Weighted clusters for the transverse-field Ising antiferromagnet on the anisotropic triangular lattice, J = (1, 0.6), h = 2

Spins 1/2 with Pauli matrices X, Y, Z sit on the infinite anisotropic triangular lattice. Its 2D cell has one site (A), and A(0,1) is A shifted by (0,1) cells. Each cell's three bonds form two symmetry classes:
class 1, J₁ = 1: A–A(0,1), A–A(1,−1) (making a connected net)
class 2, J₂ = 0.6: A–A(1,0) (making chains)
H = Σ J ZᵢZⱼ − h Σ Xᵢ counts each bond once, with h = 2. Bound the ground-state energy per site, e.

Bounds are rounded outwards (lower ones down, upper ones up). Unless stated otherwise, gaps and percentages come from the printed numbers.

Let z₁, z₂ be the means of ⟨ZZ⟩ over each class and x that of ⟨X⟩ over the sites. Then e = 2z₁ + 0.6 z₂ − 2x. A site's X term anticommutes with its half of its bonds, of norm 2.6. Their squares add, so e ≥ −√(2² + 2.6²) ≥ −3.2803.

Any state bounds e from above. These repeat a unit along the given cell vectors, perhaps with commuting or disjoint gates on top, so that interval arithmetic can evaluate them on the infinite lattice.
optimized unit | repeated by | e ≤
two unentangled spins | (1,0) (1,−2) | −2.1142
two spins with 6 commuting gates exp(−iθSᶻSᶻ), one a bond, in local axes | (1,0) (1,−2) | −2.2054
one 16-site cluster | (4,−4) (2,2) | −2.1836
one 16-site cluster joined by three 4-site gates | (4,−4) (2,2) | −2.2300

For Anderson's cluster bound, spread one cell's total couplings, 2 for z₁, 0.6 for z₂ and −2 for x, over the matching terms in a cluster, to make an operator W. Averaged over its symmetry copies, ⟨W⟩ = e in the ground state, so e ≥ λ for its lowest eigenvalue λ. The weights can be tuned, and other terms added with weights that cancel over equivalent places, since neither changes that average. These are six of 48 clusters tried with tuned weights, each the best trade-off of bound and simplicity in its size range, except V, picked as a weaker contrast:
I, A with four of its six neighbours: A, A(−1,1), A(0,1), A(−1,0), A(0,−1)
II, A with its six neighbours: A, A(1,0), A(−1,0), A(0,1), A(0,−1), A(1,−1), A(−1,1)
III, A with its six neighbours and two further sites: A, A(1,0), A(−1,0), A(0,1), A(0,−1), A(1,−1), A(−1,1), A(1,−2), A(−1,2)
IV, a triangle with seven of its nine neighbours and one further site: A, A(1,0), A(0,1), A(1,−1), A(0,2), A(−1,2), A(−1,3), A(1,1), A(−1,1), A(0,−1), A(2,−1)
V, A with its six neighbours and four further sites: A, A(1,0), A(−1,0), A(0,1), A(0,−1), A(1,−1), A(−1,1), A(1,1), A(−1,−1), A(2,−1), A(−2,1)
VI, a triangle with seven of its nine neighbours and three further sites: A, A(1,0), A(0,1), A(1,−1), A(0,2), A(−1,2), A(−1,3), A(1,1), A(−1,1), A(0,−1), A(2,−1), A(1,−2), A(2,−2)

The table has certified lower bounds on e, with the number of free weights in brackets. The gap is from a row's best bound to the best trial state's energy, relative to that energy's magnitude, 2.2300.
cluster | sites | bonds by class | equal weights | tuned weights | added pair terms | added three-site terms | gap | seconds
I | 5 | 5+2 | −2.4337 | −2.3614 (9) | −2.3420 (19) | −2.3377 (53) | 4.8% | 0.2
II | 7 | 8+4 | −2.3913 | −2.3102 (4) | −2.3097 (8) | −2.3081 (27) | 3.5% | 0.6
III | 9 | 12+4 | −2.3431 | −2.2896 (6) | −2.2829 (18) | −2.2803 (84) | 2.3% | 13
IV | 11 | 14+6 | −2.3631 | −2.2767 (15) | −2.2635 (66) | not run | 1.5% | 17
V | 11 | 12+8 | −2.3933 | −2.2981 (7) | −2.2926 (27) | −2.2922 (163) | 2.8% | 44
VI | 13 | 18+7 | −2.3382 | −2.2683 (19) | not run | not run | 1.7% | 25
On IV, tuned weights close 65% of the gap from −2.3631 and added pair terms 9.9%. The 9 sites of III beat the 11 of V by 0.0119.

Number the sites of IV from 1 to 11. Each row's terms share its weight evenly.
for | terms | equal weight | mean in a ground state of that W | tuned weight
z₁ | 1–3, 2–3 | 2/7 | −0.337 | 0.7
z₁ | 1–4, 2–4 | 2/7 | −0.271 | 0.25
z₁ | 1–9, 2–8 | 2/7 | −0.403 | 0.23
z₁ | 1–10, 2–11 | 2/7 | −0.298 | 0.17
z₁ | 3–5, 3–6 | 2/7 | −0.376 | 0.5
z₁ | 5–7, 6–7 | 2/7 | −0.382 | 0.05
z₁ | 5–8, 6–9 | 2/7 | −0.383 | 0.1
z₂ | 1–2 | 0.1 | 0.008 | 0.16
z₂ | 3–8, 3–9 | 0.2 | 0.119 | 0.28
z₂ | 4–10, 4–11 | 0.2 | −0.090 | 0.07
z₂ | 5–6 | 0.1 | 0.123 | 0.09
x | 1, 2 | −4/11 | 0.778 | −0.79
x | 3 | −2/11 | 0.777 | −0.84
x | 4 | −2/11 | 0.882 | −0.05
x | 5, 6 | −4/11 | 0.804 | −0.21
x | 7 | −2/11 | 0.840 | 0
x | 8, 9 | −4/11 | 0.861 | −0.09
x | 10, 11 | −4/11 | 0.932 | −0.02
Equal weights let x be 0.777 on site 3 but 0.932 on the equivalent site 10. Tuning gives these two terms the weights −0.84 and −0.010, and both means become 0.864 in a mixture of the tuned W's lowest states. With these rounded weights, interval Cholesky factorization proves W ≥ −2.2768, so e ≥ −2.2768. The table's −2.2767 comes from a separate certificate, with the weights tuned to seven decimals.

That optimum still tells apart operators that the lattice makes equivalent. Added terms equalize the sets (a), (b) and (c) in turn, each the best of up to four tried, using seven of the 51 further free weights.
set | added terms | mean just before its turn | weight
(a) | Z₂Z₅, Z₁Z₆ | 0.255 | 0.035
(a) | Z₃Z₄ | 0.227 | −0.031
(a) | Z₃Z₇ | 0.189 | −0.029
(a) | Z₈Z₁₁, Z₉Z₁₀ | 0.340 | 0.025
(b) | Y₁Y₇, Y₂Y₇ | 0.026 | −0.048
(b) | Y₄Y₅, Y₄Y₆ | 0.114 | 0.036
(b) | Y₅Y₁₁, Y₆Y₁₀ | 0.059 | 0.012
(c) | Y₁Y₈, Y₂Y₉ | −0.044 | −0.001
(c) | Y₁Y₁₁, Y₂Y₁₀ | −0.022 | 0.024
(c) | Y₆Y₈, Y₅Y₉ | −0.157 | −0.023
The 18 earlier weights are now 0.744, 0.244, 0.276, 0.191, 0.48, −0.005, 0.07, 0.163, 0.301, 0.068, 0.068, −0.871, −0.936, −0.043, −0.06, −0.013, −0.07, −0.007. With this rounding, W ≥ −2.2700, so e ≥ −2.2700, a gain of 0.0068. With unrounded weights, the three steps bring 43%, 34% and 23% of the gain. The table's −2.2635 comes from a separate certificate, with all 66 free weights tuned to seven decimals.

The best lower bound is the table's entry for IV with added pair terms, whose certificate isn't printed. So −2.2635 ≤ e ≤ −2.2300, which is 0.1158 to 0.1493 below the unentangled state's −2.1142. Diagonalizing 16 sites with periods (4,−4) (2,2) gives an uncertified −2.2424.
uncertified mean | optimum of cluster IV | best trial state | difference × coefficient in e
z₁ | −0.2741 | −0.2162 | 0.1158
z₂ | 0.0105 | 0.0058 | −0.0028
x | 0.8607 | 0.9006 | −0.0798
The last column adds up to 0.0332, which differs from cluster IV's gap of 0.0335 owing to rounding.

Retuning cluster IV, without added terms, at other values of h gives these bounds, beside its uncertified means:
h | e ≥ | z₁ | z₂ | x
0.5 | −1.4451 | −0.97 | 0.97 | 0.18
1 | −1.5862 | −0.85 | 0.83 | 0.39
1.5 | −1.8688 | −0.42 | 0.14 | 0.75
2.5 | −2.7226 | −0.20 | −0.05 | 0.91
3 | −3.1868 | −0.16 | −0.06 | 0.94
4 | −4.1417 | −0.12 | −0.06 | 0.97
Used as a trial state at another h, the original ground state has energy e + (−x)(h − 2), which can't be below that row's bound. Since e ≤ −2.2300, h = 4 gives x ≤ (−4.1417 + 2.2300)/(−2) ≤ 0.956 and h = 1.5 gives x ≥ (−1.8688 + 2.2300)/0.5 ≥ 0.722.